Freezing one spin at a time: a lower bound for a 12-site piece of the triangular lattice in the attractive Hubbard model

The sites, with one orbital each, lie on a triangular grid:

     1   2
   3   4   5   6   7
 8       9      10
      11  12

The 17 nearest-neighbour bonds are 1–2, 3–4–5–6–7, 11–12, 1–3, 1–4, 2–4, 2–5, 3–8, 4–9, 5–9, 6–10, 7–10, 9–11 and 9–12. The Hamiltonian is H = −t Σ hᵢⱼ + U Σ nᵢ↑nᵢ↓, where hᵢⱼ = Σσ (c†ᵢσ cⱼσ + h.c.) hops along a bond. Here t = 1 and U = −4, so energies are in units of t.

We bound E₀, the lowest energy of this finite lattice model with 12 electrons, from below using only 12×12 matrices.

Bounds are rounded outwards (lower ones down, upper ones up), unless marked “about”. Gaps and percentages come from the printed numbers.

The one-electron levels are −3.411, −2.112, −1.952, −1.034, −0.219, 0.454, 0.837, 1 (twice), 1.476, 1.839 and 2.122, so 12 free electrons close a shell below a gap of 0.383. Minimizing the one-body part and the interaction separately gives about −40.55. From above, the best determinant found gives −30.549 and a Lanczos vector of spin 0 over 853,776 determinants gives E₀ ≤ −32.417, a correlation energy of 1.868.

Every multiplet has a state with six electrons of each spin. Write H = H↑ + H↓, where H↑ has the up spins' one-body terms and half of the interaction. The down electrons don't move in H↑ (a Falicov–Kimball model), so its minimum is found by freezing them on six sites, lowering those by 2, and filling the lowest six levels. H↓ has the same minimum. There are 924 patterns, in 490 symmetry classes, and all were bounded in interval arithmetic in 0.02 s. These are the lowest eight and the highest two. A bond is cut if just one of its ends holds a frozen electron.

frozen on | equivalent patterns | bonds cut | moving electrons there | energy ≥
{2, 3, 5, 7, 8, 11} | 4 | 11 | 4.73 | −16.5159
{1, 5, 7, 8, 11, 12} | 2 | 12 | 4.88 | −16.4720
{1, 5, 7, 8, 10, 11} | 2 | 12 | 4.89 | −16.4715
{2, 3, 6, 8, 9, 11} | 2 | 12 | 4.81 | −16.4604
{2, 3, 5, 6, 8, 11} | 2 | 10 | 4.67 | −16.4402
{2, 3, 5, 7, 8, 9} | 2 | 11 | 4.69 | −16.4263
{1, 5, 6, 8, 11, 12} | 1 | 11 | 4.84 | −16.4188
{1, 5, 6, 7, 8, 11} | 4 | 11 | 4.83 | −16.4185
{1, 2, 4, 6, 7, 10} | 1 | 6 | not unique | −15.1972
{6, 7, 9, 10, 11, 12} | 1 | 3 | not unique | −15.0719

With {2, 3, 5, 7, 8, 11} frozen, the filled levels are −4.497, −3.267, −3.009, −2.814, −1.686 and −1.243, and the next is −0.124. Before rounding, the filled levels add up to the table's first energy, so E₀ ≥ 2×(−16.5159) = −33.0318. That closes 92% of the distance from −40.55 to the upper bound and leaves 33% of the correlation energy.

Nothing yet makes the frozen and the moving electrons share one density, as the two spins do at Sᶻ = 0 in any multiplet. Adding Σ wᵢ(nᵢ↑ − nᵢ↓) to H↑ and subtracting it from H↓ leaves H unchanged, and keeps the halves mirror images. A moving electron now pays wᵢ and a frozen one −wᵢ. The table gives mean densities per spin and site for the pattern above, each rounded on its own, and tuned values of w, with w₁ = 0.

equivalent sites | frozen | moving | trial state | w
1 | 0 | 0.24 | 0.48 | 0
2 | 1 | 0.85 | 0.73 | −0.22
3 | 1 | 0.75 | 0.53 | −0.04
4 | 0 | 0.23 | 0.35 | 0.2
5 | 1 | 0.76 | 0.59 | −0.15
6 | 0 | 0.22 | 0.38 | −0.02
7, 10 | 1/2 | 0.43 | 0.37 | 0.01
8 | 1 | 0.96 | 0.91 | −0.55
9 | 0 | 0.24 | 0.43 | −0.02
11, 12 | 1/2 | 0.44 | 0.43 | −0.15

lowest patterns now | bonds cut | filled levels' sum ≥ | Σw over the pattern | energy ≥
{1, 5, 7, 8, 11, 12} | 12 | −17.3601 | −0.99 | −16.3701
{1, 3, 5, 7, 11, 12} | 12 | −16.8499 | −0.48 | −16.3699
{1, 5, 7, 8, 9, 10} | 12 | −17.0690 | −0.7 | −16.3690
{2, 3, 5, 7, 8, 11} | 11 | −17.4687 | −1.1 | −16.3687
{1, 3, 4, 6, 7, 11} | 10 | −16.3681 | 0 | −16.3681
{2, 4, 5, 7, 8, 11} | 11 | −17.2281 | −0.86 | −16.3681

So E₀ ≥ 2×(−16.3701) = −32.7402, and the gap shrinks by 47%, to 17% of the correlation energy. For other U and electron numbers N the same steps give:

U | N | a lowest pattern at w = 0 | bonds cut | E₀ ≥ | with tuned w | E₀ ≤ (determinant)
0.5 | 12 | {4, 6, 7, 10, 11, 12} | 8 | −15.358 | −15.054 | −14.976
2 | 12 | {4, 6, 7, 9, 10, 11} | 8 | −12.148 | −11.619 | −10.415
4 | 12 | {1, 4, 6, 7, 9, 11} | 11 | −9.032 | −8.695 | −6.119
8 | 12 | {2, 3, 4, 6, 9, 11} | 12 | −5.734 | −5.586 | −3.211
16 | 12 | {1, 4, 5, 7, 8, 11} | 13 | −3.193 | −3.112 | −1.621
−4 | 6 | {4, 6, 9} | 10 | −20.620 | −20.201 | −18.575
−4 | 8 | {2, 3, 6, 9} | 13 | −25.688 | −25.364 | −23.140
−4 | 10 | {1, 5, 7, 8, 11} | 12 | −29.820 | −29.424 | −27.114
−4 | 14 | {2, 3, 6, 7, 8, 9, 11} | 12 | −36.267 | −35.934 | −33.987
−4 | 16 | {2, 3, 5, 7, 8, 10, 11, 12} | 11 | −39.271 | −38.928 | −37.260
−4 | 18 | {2, 3, 6, 7, 8, 9, 10, 11, 12} | 8 | −42.195 | −41.723 | −40.508